Three strictly correlated electrons in an exponential cloud

In continuous three-dimensional space, three electrons have a density ρ ∝ exp(−2r). Pairs at distance d repel with w = 1/d. V is the least mean repulsion of any plan, a joint distribution of the 3 positions with density ρ.

Bounds on V and on integrals are rounded outwards (lower ones down, upper ones up), and percentages come from the printed numbers. The tangent's constant term is rounded down.

For a closed-form bound, project each position stereographically to a unit vector X in four dimensions, with r = 1.5 on the equator. Then 1/d = cc′/|X − X′| for c² = 3/(2.25 + r²). By its tangent in |X − X′|² near 1.7², 1/|X − X′| is at least 0.6787 + 0.2035 X·X′. The pair sums are squares of Σc and ΣcX less self-terms, and a mean square is at least the squared mean. With ∫ρc ≥ 2.523, ∫ρc² ≤ 2.235 and |∫ρcX| ≥ 0.56, this gives V ≥ ½[0.6787(2.523² − 2.235) + 0.2035(0.56² − 2.235)] ≥ 1.20.

Upper bounds. The mean number N(r) within r is 1, 2 at r = 1.02, 1.72. Cut ρ into 1200 thin shells of equal weight, deal them into 400 equally likely configurations, optimize each one's angles and rotate it at random. Placing electrons at N(r) = t, 1 + t, 2 + t for 0 < t < 1 gives V ≤ 1.25640, the zigzag t, 2 − t, 2 + t gives 1.21771, and annealing the deal gives 1.21095 (1 s).

Lower bounds. Suppose w ≥ g = u(r) + u(r′) + Σ_{l≤L} K_l(r, r′) P_l(cos θ) at all radii and mutual angles θ, where each kernel K_l is positive semidefinite. Summed over all pairs and self-pairs, its term is a sum of squared multipole moments, which average at least those of ρ (zero for l > 0). So V ≥ 2∫ρu + ½∬ρρK₀ − ½Σ∫ρK_l(r, r). A semidefinite program finds g in 18 radial splines, and interval arithmetic checks it everywhere, lowering it slightly where needed. Gaps to the best plan are relative to its repulsion:
L | unknowns | V ≥ | gap | time | g at r = r′ = 1.3
0 | 171 | 1.08961 | 10% | 5 s | 0.385
1 | 342 | 1.21033 | 0.051% | 7 s | 0.518 + 0.147 cos θ
2 | 513 | no gain | 0.051% | 9 s | 0.518 + 0.147 cos θ
3 | 684 | 1.21034 | 0.050% | 8 s | 0.518 + 0.147 cos θ
Terms of g under 0.0005 in size are left out.

So 1.21034 ≤ V ≤ 1.21095. What follows is uncertified.

The bound's derivative approximates the Kantorovich potential v = δV/δρ; a trap −v would balance the repulsion. The last three columns are averages over the best plan, for an electron at r and for the count within r:
r | N(r) | ρ | v − v(2.9) | r² × outward force | distance to nearest neighbour | count's variance
0.46 | 0.20 | 0.38 | 0.708 | 0.06 | 2.0 | 0.16
0.77 | 0.60 | 0.20 | 0.613 | 0.20 | 1.8 | 0.24
0.96 | 0.91 | 0.14 | 0.546 | 0.33 | 1.8 | 0.31
1.1 | 1.13 | 0.11 | 0.497 | 0.43 | 2.0 | 0.28
1.3 | 1.44 | 0.071 | 0.426 | 0.59 | 2.1 | 0.25
1.6 | 1.86 | 0.039 | 0.324 | 0.83 | 2.0 | 0.54
1.8 | 2.09 | 0.026 | 0.261 | 0.98 | 2.1 | 0.39
2.1 | 2.37 | 0.014 | 0.176 | 1.17 | 2.2 | 0.30
2.9 | 2.79 | 0.0029 | 0 | 1.52 | 3.1 | 0.17

How closely the rounded series for g follow w at r = r′ = 1.3 (rounded and not yet lowered, they can slightly exceed it):
θ | w | L = 1 | L = 2 | L = 3
15° | 2.947 | 0.660 | 0.660 | 0.660
30° | 1.486 | 0.645 | 0.645 | 0.645
45° | 1.005 | 0.622 | 0.622 | 0.622
60° | 0.769 | 0.592 | 0.592 | 0.592
75° | 0.632 | 0.556 | 0.556 | 0.556
90° | 0.544 | 0.518 | 0.518 | 0.518
105° | 0.485 | 0.480 | 0.480 | 0.480
120° | 0.444 | 0.445 | 0.445 | 0.445
150° | 0.398 | 0.391 | 0.391 | 0.391
180° | 0.385 | 0.371 | 0.371 | 0.371

Each program's dual is a relaxed pair distribution. In any plan 3 + 2⟨Σ_{i<j} P_l(cos θ)⟩ is a mean square, but these distributions need to keep it nonnegative only for l ≤ L:
l | L = 1 | L = 2 | L = 3 | plan
1 | 0.2 | 0.2 | 0.2 | 0.1
2 | 2.5 | 2.5 | 2.5 | 2.5
3 | 5 | 5 | 5 | 5
4 | 1.8 | 1.8 | 1.8 | 2.5
5 | 3 | 3 | 3 | 2.5
6 | 4 | 4 | 4 | 4

Some of the plan's configurations, as radii and angles from the outermost, with their repulsion before rounding:
2.1 at 0°, 2.0 at 131°, 0.35 at 112°: repulsion 1.19
1.9 at 0°, 1.7 at 121°, 0.55 at 117°: repulsion 1.25
2.7 at 0°, 1.2 at 114°, 0.70 at 100°: repulsion 1.19
3.4 at 0°, 0.96 at 105°, 0.83 at 99°: repulsion 1.12
1.5 at 0°, 1.4 at 117°, 0.96 at 120°: repulsion 1.33